An entropy bound for a polygonal well

(a) A particle in the plane has H = −∇² + N (ħ²/2m = 1), where N = max[|−x − y|, |−2y|]. Enclose its lowest energy E₀.
(b) As in (a), with N = max[|−4x − y|, |−2y|].
(c) As in (a), with N = max[|−6x − y|, |−2y|].

Bounds are rounded outwards (lower ones down, upper ones up). Percentage gaps come from the rounded numbers as printed.

(a) Cut the polygon N ≤ 1 into triangles from the origin, which come in opposite pairs. Half of the polygon's sides are
  −x − y = 1 from (−3/2, 1/2) to (−1/2, −1/2): area 1/2, |∇N|² = 2
  −2y = 1 from (−1/2, −1/2) to (3/2, −1/2): area 1/2, |∇N|² = 4
So its area is A = 2(1/2 + 1/2) = 2, and |∇N|² has the mean μ = 2(1 + 2)/2 = 3.

The logarithmic Sobolev inequality and Gibbs's principle give βE₀ ≥ 2 + ln(πβ/Z) for every β > 0, where Z = ∫exp(−βN) = 2A/β². The best β makes the right side 3. The logarithmic Sobolev bound is E₀ ≥ 3(π/(2eA))^(1/3) = 3(π/(4e))^(1/3) > 1.98.

The state exp(−aN²/2) has the energy μa + √(π/(4a)). The best width of the trial state gives E₀ ≤ 3(πμ/16)^(1/3) = 3(3π/16)^(1/3) < 2.52.

So 1.98 ≤ E₀ ≤ 2.52, a gap of 21% of the upper bound. A grid gives about 2.16 (uncertified).

(b) Half of the polygon's sides are
  −4x − y = 1 from (−3/8, 1/2) to (−1/8, −1/2): area 1/8, |∇N|² = 17
  −2y = 1 from (−1/8, −1/2) to (3/8, −1/2): area 1/8, |∇N|² = 4
So its area is A = 2(1/8 + 1/8) = 1/2, and |∇N|² has the mean μ = 2(17/8 + 1/2)/(1/2) = 21/2.

The logarithmic Sobolev bound is E₀ ≥ 3(π/(2eA))^(1/3) = 3(π/e)^(1/3) > 3.14.

The best width of the trial state gives E₀ ≤ 3(πμ/16)^(1/3) = 3(21π/32)^(1/3) < 3.82.

So 3.14 ≤ E₀ ≤ 3.82, a gap of 18% of the upper bound. A grid gives about 3.39 (uncertified).

(c) Half of the polygon's sides are
  −6x − y = 1 from (−1/4, 1/2) to (−1/12, −1/2): area 1/12, |∇N|² = 37
  −2y = 1 from (−1/12, −1/2) to (1/4, −1/2): area 1/12, |∇N|² = 4
So its area is A = 2(1/12 + 1/12) = 1/3, and |∇N|² has the mean μ = 2(37/12 + 1/3)/(1/3) = 41/2.

The logarithmic Sobolev bound is E₀ ≥ 3(π/(2eA))^(1/3) = 3(3π/(2e))^(1/3) > 3.60.

The best width of the trial state gives E₀ ≤ 3(πμ/16)^(1/3) = 3(41π/32)^(1/3) < 4.78.

So 3.60 ≤ E₀ ≤ 4.78, a gap of 25% of the upper bound. A grid gives about 4.10 (uncertified).